Necessary and sufficient conditions for the well tanh²(r) sech²(r) to bind

In the continuum in three dimensions, H = −∇² − g v(r) (ħ = 1, mass ½), with v(r) = tanh²(r) sech²(r). For angular momenta ℓ = 0, 1, 3, 4, 5, 6 and 10, bound the coupling at which the first bound state appears.

Bounds and their coefficients are rounded outwards (lower bounds down, sufficient couplings up). The table of lower bounds and the errors come from the printed numbers.

With t = ln r and λ = ℓ + ½, a sector binds exactly when some w(t), which stands for √r times the radial function, has ∫(w′² + λ²w²) dt < g∫q w² dt, where q = r²v. Hölder's inequality and the sharp Sobolev inequality on the line then require g^p I(p) ≥ C(2λ)^(2p−1), with I(p) = ∫q^p dt and C = p^p Γ(p)²/((p − 1)^(p−1) Γ(2p)) (Glaser–Martin–Grosse–Thirring). p = 1 is Bargmann's condition.

I(1) = ∫ r sech²(r) tanh²(r) dr ≈ 0.397716, so g ≥ 5.0287λ
I(5/4) = ∫ r^(3/2) (sech(r))^(5/2) (tanh(r))^(5/2) dr ≈ 0.268877, so g ≥ 7.3742λ^(6/5)
I(3/2) = ∫ r² sech³(r) tanh³(r) dr ≈ 0.185854, so g ≥ 7.8415λ^(4/3)
I(2) = ∫ r³ sech⁴(r) tanh⁴(r) dr ≈ 0.0925325, so g ≥ 7.5919λ^(3/2)
I(3) = ∫ r⁵ sech⁶(r) tanh⁶(r) dr ≈ 0.0250852, so g ≥ 6.5963λ^(5/3)
I(4) = ∫ r⁷ sech⁸(r) tanh⁸(r) dr ≈ 0.00722978, so g ≥ 5.8844λ^(7/4)
I(6) = ∫ r¹¹ sech¹²(r) tanh¹²(r) dr ≈ 0.000655337, so g ≥ 5.0623λ^(11/6)
p → ∞ is Hardy's bound. q peaks at r ≈ 1.46, where dq/dr = 2r(r + tanh(r) − 2r tanh²(r)) tanh(r) sech²(r) vanishes, and q ≤ 0.3336 gives g ≥ 2.9976λ².

The resulting lower bounds on g are:
ℓ | p = 1 | 5/4 | 3/2 | 2 | 3 | 4 | 6 | ∞
0 | 2.51 | 3.2098 | 3.11 | 2.68 | 2.07 | 1.74 | 1.42 | 0.749
1 | 7.54 | 11.9 | 13.46 | 13.947 | 12.9 | 11.9 | 10.6 | 6.74
3 | 17.6 | 33.1 | 41.6 | 49.7 | 53.220 | 52.70 | 50.3 | 36.7
4 | 22.6 | 44.8 | 58.2 | 72.4 | 80.90 | 81.813 | 79.7 | 60.7
5 | 27.6 | 57.0 | 76.1 | 97.9 | 113.0 | 116.23 | 115.2 | 90.6
6 | 32.6 | 69.6 | 95.1 | 125 | 149.3 | 155.7 | 156.56 | 126
10 | 52.8 | 123 | 180 | 258 | 332 | 360 | 377.1 | 330

Martin's s-wave condition is g² ∫v dr ∫r²v dr ≥ 1. Here ∫v dr ≈ 0.333333 and ∫r²v dr ≈ 0.607489, so g ≥ 2.22.

Any trial w gives a sufficient coupling, the left side's integral over the right's. Calogero's has a kink at r = R, and the Sobolev optimizers are smooth.
ℓ = 0: √min(r/R, R/r) with R = 1.4 gives 1/0.28095, or 3.56. √sech(ln(r/1.4)) gives (3π/8)/0.360109, or 3.272.
ℓ = 1: min(r/R, R/r)^(3/2) with R = 1.4 gives 3/0.16791, or 17.9. sech(3 ln(r/1.4)/2) gives 4/0.285542, or 14.009.
ℓ = 3: min(r/R, R/r)^(7/2) with R = 1.4 gives 7/0.087856, or 79.7. sech²(7 ln(r/1.4)/4) gives (56/5)/0.209833, or 53.376.
ℓ = 4: min(r/R, R/r)^(9/2) with R = 1.4 gives 9/0.070229, or 128.2. sech³(3 ln(r/1.4)/2) gives (576/35)/0.200624, or 82.03.
ℓ = 5: min(r/R, R/r)^(11/2) with R = 1.4 gives 11/0.058338, or 189. sech³(11 ln(r/1.4)/6) gives (704/35)/0.172123, or 116.86.
ℓ = 6: min(r/R, R/r)^(13/2) with R = 1.4 gives 13/0.049820, or 261. sech⁵(13 ln(r/1.4)/10) gives (6656/231)/0.182659, or 157.75.
ℓ = 10: min(r/R, R/r)^(21/2) with R = 1.4 gives 21/0.031312, or 671. sech⁸(21 ln(r/1.5)/16) gives (688128/12155)/0.148707, or 380.7.

A validated node count gives the true thresholds, and relative errors are measured from the middle of its interval. The table has them for the better upper bound and for the best finite p above. Its last columns share out the latter's loss, unless that is negligible, between the two inequalities, in the true state (uncertified).
ℓ | between | upper bound's error | p | its error | Hölder's share | Sobolev's
0 | 3.21872 and 3.21873 | 1.7% | 5/4 | 0.28% | 72% | 28%
1 | 13.9895 and 13.9896 | 0.14% | 2 | 0.30% | 75% | 25%
3 | 53.2817 and 53.2818 | 0.18% | 3 | 0.12% | 66% | 34%
4 | 81.8806 and 81.8807 | 0.18% | 4 | 0.083% | 66% | 34%
5 | 116.464 and 116.465 | 0.34% | 4 | 0.20% | 57% | 43%
6 | 157.036 and 157.037 | 0.45% | 6 | 0.30% | 55% | 45%
10 | 379.25 and 379.26 | 0.38% | 6 | 0.57% | 53% | 47%